A pentagon in the magnetic field B = 1.5

The vertices are (0, 0), (6, 0), (7, 1), (5, 2) and (1, 2). Bound the lowest eigenvalue λ₁ of the continuum (−i∇ − A)², with curl A = B and hard walls.

Bounds, including that on |A|, are rounded outwards (lower ones down, upper ones up). Percentages come from the printed bounds.

The flux is 1.5×11.5/2π = 2.75 quanta. Take A = B(−0.9y + 0.9, 0.1x − 0.3).

corner | A/B | squared
(0, 0) | (0.9, −0.3) | 0.9
(6, 0) | (0.9, 0.3) | 0.9
(7, 1) | (0, 0.4) | 0.16
(5, 2) | (−0.9, 0.2) | 0.85
(1, 2) | (−0.9, −0.2) | 0.85

So |A| ≤ 0.949B, and by the triangle inequality no √λₙ moves faster than 0.949 per unit of B. If the bound so carried for level n exceeds Ritz value n − 1, Lehmann–Goerisch restores tight lower bounds below n. Each step thus spends at least one level. At B = 0, where Lehmann–Goerisch starts the chain from Liu's bound on a higher level, 2.8008 ≤ λ₁ ≤ 2.8009. Each row carries one bound to the next field, checks it against the Ritz value below it, and encloses λ₁ there.

at the old B | new B | carried bound | Ritz | λ₁
λ₁₂ ≥ 18.54 | 0.27 | (√18.54 − 0.25623)² ≥ 16.39 | λ₁₁ ≤ 16.27 | 2.809 to 2.810
λ₁₁ ≥ 16.16 | 0.34 | (√16.16 − 0.06643)² ≥ 15.63 | λ₁₀ ≤ 15.52 | 2.813 to 2.814
λ₁₀ ≥ 15.46 | 0.61 | (√15.46 − 0.25623)² ≥ 13.51 | λ₉ ≤ 13.44 | 2.842 to 2.843
λ₉ ≥ 13.34 | 0.73 | (√13.34 − 0.11388)² ≥ 12.52 | λ₈ ≤ 12.47 | 2.861 to 2.862
λ₈ ≥ 12.40 | 0.85 | (√12.40 − 0.11388)² ≥ 11.61 | λ₇ ≤ 11.52 | 2.882 to 2.883
λ₇ ≥ 11.46 | 0.98 | (√11.46 − 0.12337)² ≥ 10.63 | λ₆ ≤ 10.57 | 2.909 to 2.910
λ₆ ≥ 10.55 | 1.16 | (√10.55 − 0.17082)² ≥ 9.469 | λ₅ ≤ 9.389 | 2.952 to 2.953
λ₅ ≥ 9.351 | 1.5 | (√9.351 − 0.32266)² ≥ 7.481 | λ₄ ≤ 7.076 | 3.05240 to 3.05247

After 8 steps with 556 quintic functions (1.5 s), 3.05240 ≤ λ₁ ≤ 3.05247, a width of 0.028% of the magnetic shift, which is about 3.05247 − 2.8008 = 0.25167. Also 3.919 ≤ λ₂ ≤ 3.920 and 5.288 ≤ λ₃ ≤ 5.289. The Landau bound λ₁ ≥ B reaches 49% of λ₁, and the diamagnetic bound, which is the field-free 2.8008, reaches 92%. Uncertified, the field-free state has the position covariance C ≈ [0.999, −0.005; −0.005, 0.130], so its shift B² det C/tr C ≈ 0.259 in the best linear gauge is 1.03 times the true one.